Magnetization steps of spins 1 on a triangulated polyhedron with 9 vertices

All 9 sites have spin s = 1. H = Σ J Sᵢ·Sⱼ over 21 bonds:
J = 1 on the path 1–2–…–9, 1–3, 1–4, 1–5, 2–5, 2–6, 3–6, 4–6, 4–7, 4–8, 5–8, 5–9, 6–9, 7–9
Bound the lowest energy E(S) of each total spin. With M the total Sᶻ, which M are provably the ground state's in H − hM?

Bounds on E(S) are rounded outwards (lower ones down, upper ones up), and the largest ε is rounded up. Gaps, steps and percentages come from the printed numbers.

The polarized state has E(9) = 21×1 = 21. A magnon Σ uᵢS⁻ᵢ lowers this by ε if εuᵢ = Σⱼ J sⱼ(uᵢ − uⱼ). Here Σⱼ J sⱼ is 4 on {1,2,3,7,8,9} and 6 on {4,5,6}, which leads to ε(ε − 2)(ε − 5)²(ε − 6)(ε² − 12ε + 33)² = 0. The largest ε is the top root of ε² − 12ε + 33, just under 7.7321 (2-fold). With each spin split into 2s spins 1/2, magnons are bosons whose hard cores and SᶻSᶻ repulsion (J > 0) only raise the energy, so E(9 − k) ≥ 21 − 7.7321k, and ε is the saturation field.

For S = 6, split H − 6M into solvable pieces, whose minima add up to a lower bound. S(A) sums the spins on the sites A, and a ⊗ b → c gives the sizes of two spins and of their sum. M′ is a piece's own M:
  (3/14) S₄·S(1,3,7,8) − (6/7)M′ is least at 1 ⊗ 4 → 3: (3/14)×(−5) − (6/7)×3 = −51/14; likewise S₅·S(1,2,8,9) and S₆·S(2,3,7,9)
  (5/14) S(1,2,3)² − (15/7)M′ is least at spin 2: (5/14)×6 − (15/7)×2 = −15/7; likewise S(7,8,9)²
  (1/7) S(1,2,5)² − (4/7)M′ is least at spin 1: (1/7)×2 − (4/7)×1 = −2/7; likewise S(1,3,4)², S(2,3,6)², S(4,7,8)², S(5,8,9)² and S(6,7,9)²
  (1/4) S(1,4,5)² − M′ is least at spin 1: (1/4)×2 − 1×1 = −1/2; likewise S(2,5,6)², S(3,4,6)², S(4,5,8)², S(4,6,7)² and S(5,6,9)²
Bonds in several pieces get their full J: 5/7 + 2/7 = 1 on 1–2; 1/2 + 2/7 + 3/14 = 1 on 1–4; 2×1/2 = 1 on 4–5 (and bonds equivalent by symmetry). The pieces' fields total 15/7 + 1 + 2×6/7 + 2×4/7 = 6 on 1, 2, 3, 7, 8, 9; 4×1 + 6/7 + 2×4/7 = 6 on 4, 5, 6. Subtract the squares' s(s+1) terms, 129/7. The sum is −3×51/14 − 2×15/7 − 6×2/7 − 6×1/2 − 129/7 = −537/14, so at M = S, E(S) ≥ −537/14 + 6S.

A moment bound minimizes ⟨H⟩ requiring only ⟨O†O⟩ ≥ 0 for spin polynomials O of a given degree (at degree 3, scalars and vectors on connected sites), and that S² acts as S(S+1) in the moments used. From degree 2 it also uses two facts about a sector's lowest state: ⟨[H, Sᵢ·Sⱼ×Sₖ]⟩ = 0, and ⟨[O, [H, O]]⟩ ≥ 0 for O = Σ c Sᵢ·Sⱼ. At S = 6 the sizes are 6 (<0.1 s), 80 (<0.1 s) and 597 (1 s) moments. Certified bounds on E(S), with the pieces retuned for each S:
S | multiplets | magnons ≥ | pieces ≥ | degree 1 ≥ | degree 2 ≥ | degree 3 ≥ | trial ≤
8 | 8 | 13.267 | 12.375 | 4.903 | 13.190 | 13.267 | 13.268
7 | 36 | 5.535 | 4.500 | −1.212 | 6.410 | 6.568 | 6.586
6 | 111 | −2.197 | −2.358 | −6.393 | 0.658 | 0.889 | 0.935
5 | 258 | −9.929 | −7.000 | −10.703 | −4.048 | −3.774 | −3.674
4 | 468 | −17.661 | −11.000 | −14.207 | −7.755 | −7.483 | −7.361
3 | 672 | −25.393 | −15.000 | −16.956 | −10.581 | −10.346 | −10.234
2 | 750 | −33.125 | −17.000 | −18.990 | −12.655 | −12.453 | −12.355
1 | 603 | −40.857 | −19.000 | −20.333 | −14.020 | −13.839 | −13.775
0 | 232 | −48.589 | −21.000 | −21.001 | −14.680 | −14.504 | −14.495

Relative to the spectrum's width, about 21 + 14.495 = 35.495, the worst gaps to the trial energies are 96.1% for magnons (at S = 0), 18% for pieces (at S = 0), 24% for degree 1 (at S = 8), 1.1% for degree 2 (at S = 4) and 0.34% for degree 3 (at S = 4).

M = S is lowest wherever its trial energy − hS is below the lower bound − hS′ of every other spin S′. That proves these steps below saturation:
  M = 0 between h = 0 and −13.839 + 14.495 = 0.656
  M = 1 between h = −13.775 + 14.504 = 0.729 and −12.453 + 13.775 = 1.322
  M = 2 between h = −12.355 + 13.839 = 1.484 and −10.346 + 12.355 = 2.009
  M = 3 between h = −10.234 + 12.453 = 2.219 and −7.483 + 10.234 = 2.751
  M = 4 between h = −7.361 + 10.346 = 2.985 and −3.774 + 7.361 = 3.587
  M = 5 between h = −3.674 + 7.483 = 3.809 and 0.889 + 3.674 = 4.563
  M = 6 between h = 0.935 + 3.774 = 4.709 and 6.568 − 0.935 = 5.633
  M = 7 between h = 6.586 − 0.889 = 5.697 and 13.267 − 6.586 = 6.681
  M = 8 between h = 13.268 − 6.568 = 6.7 and 21 − 13.268 = 7.732
The widest of these, at 8/9 of the full M, spans 13% of the saturation field.